Lowest level of an undecomino with free, attractive and repulsive walls

A B · ·
C D E ·
F G H I
J K · ·

In the union of these 11 unit squares, a particle has the energy ∫|∇ψ|² + ∮αψ², so that ∂ψ/∂n + αψ = 0 on the boundary. Here α = 3 along the right of K; α = −0.5 along the top of E and the top of I; and α = 0 (free, or Neumann) on every other wall. Bound the lowest eigenvalue λ, in the continuum, and decide its sign. Also bound s = ∫ψ² over the walls with α = −0.5, for the normalized ground state.

Bounds are rounded outwards (lower ones down, upper ones up). Gaps and the bounds on s come from the printed numbers.

A constant ψ gives λ ≤ (3×1 − 0.5×2)/11 = 2/11. Along a straight run of squares, the energy per unit probability is at least the lowest level of an interval with the same length and end coefficients.

direction | runs | length | α at the ends | level ≥
along x | AB | 2 | 0, 0 | 0
along x | CDE | 3 | 0, 0 | 0
along x | FGHI | 4 | 0, 0 | 0
along x | JK | 2 | 0, 3 | 0.455
along y | ACFJ, BDGK | 4 | 0, 0 | 0
along y | EH | 2 | −0.5, 0 | −0.360
along y | I | 1 | −0.5, 0 | −0.596

No square's two runs are cheaper than I's, so slicing gives λ ≥ −0.596.

From above, try a piecewise bilinear ψ with these corner values:

 8  9  9  ·  ·
 8  9 12 17  ·
 7  8 10 14 20
 6  6  5 13 15
 5  5  1  ·  ·

Summed over A to K, ∫|∇ψ|² = (6 + 36 + 12 + 52 + 160 + 16 + 84 + 286 + 166 + 6 + 84)/6 = 454/3 and ∫ψ² = (2604 + 3438 + 2310 + 3448 + 6400 + 1648 + 1932 + 4108 + 8728 + 1092 + 690)/36 = 18199/18. The integral of ψ² is 1513/3 where α = −0.5 and 31/3 where α = 3. So λ ≤ −1257/18199 ≤ −0.06906.

Hersch's method gives each shared edge its own number p, and adds p∫ψ² over that edge to the energy on one side and −p∫ψ² on the other, which changes nothing in total. Each square then separates into intervals with these Robin coefficients at their ends (α at walls), and λ is at least the lowest square's level. The table gives each interval's two coefficients and its ground state, with rounded constants and coordinates measured within the square, and adds up the exact levels, each rounded down.

square | x ends: ground state | y ends: ground state | level ≥
A | (0, −0.16): cosh(0.411x) | (0.02, 0): cos(0.141(1−y)) | −0.169 + 0.019 = −0.150
B | (0.16, 0): cos(0.390(1−x)) | (−0.27, 0): cosh(0.544(1−y)) | 0.151 − 0.297 = −0.146
C | (0, −0.25): cosh(0.522x) | (0.15, −0.02): cos(0.349y − 0.41) | −0.273 + 0.121 = −0.152
D | (0.25, −0.6): cosh(0.751x + 0.35) | (0.17, 0.27): cos(0.650y − 0.26) | −0.564 + 0.422 = −0.142
E | (0.6, 0): cos(0.705(1−x)) | (−0.06, −0.5): cosh(0.804y − 0.075) | 0.497 − 0.646 = −0.149
F | (0, −0.17): cosh(0.424x) | (0.21, −0.15): cos(0.167y − 0.90) | −0.181 + 0.027 = −0.154
G | (0.17, −0.63): cosh(0.815x + 0.21) | (1, −0.17): cos(0.716y − 0.95) | −0.665 + 0.512 = −0.153
H | (0.63, −0.52): sinh(0.458x + 0.92) | (0, 0.06): cos(0.243y) | −0.211 + 0.058 = −0.153
I | (0.52, 0): cos(0.664(1−x)) | (0, −0.5): cosh(0.772y) | 0.441 − 0.596 = −0.155
J | (0, 0.08): cos(0.279x) | (0, −0.21): cosh(0.475y) | 0.077 − 0.226 = −0.149
K | (−0.08, 3): sin(1.14(1−x) + 0.36) | (0, −1): cosh(1.20y) | 1.295 − 1.440 = −0.145

Hence λ ≥ −0.155, set by I. Subdividing tightens this. Each row below uses the optimal p on its grid for the lower bound, and Rayleigh–Ritz with piecewise biquadratic functions for the upper one. The best trial state's kinetic energy is 0.198. Graded parts grow as 1:3:5:… from both ends.

parts per side | numbers p | functions | lower | upper | gap/kinetic energy | time
1 | 14 | 61 | −0.151 | −0.113 | 19% | 10 ms
2 equal | 72 | 209 | −0.137 | −0.119 | 9.1% | 30 ms
4 graded | 320 | 769 | −0.1270 | −0.1223 | 2.4% | 50 ms
8 graded | 1344 | 2945 | −0.1241 | −0.1228 | 0.66% | 0.1 s
16 graded | 5504 | 11521 | −0.12325 | −0.12292 | 0.17% | 0.7 s

The attraction pulls λ below zero, which the bilinear trial state is the first to prove.

If α = −0.5 is changed to β, the old ground state shows that the new level is at most −0.12292 + (β + 0.5)s.

β | lower | upper | hence
−0.75 | −0.33818 | −0.33723 | s ≤ 0.862
−0.55 | −0.15904 | −0.15840 | s ≤ 0.723
−0.45 | −0.09138 | −0.09087 | s ≥ 0.630
−0.25 | 0.00651 | 0.00686 | s ≥ 0.517

The best biquadratic trial state has s = 0.675, with 65.2% along the top of I and 34.8% along the top of E.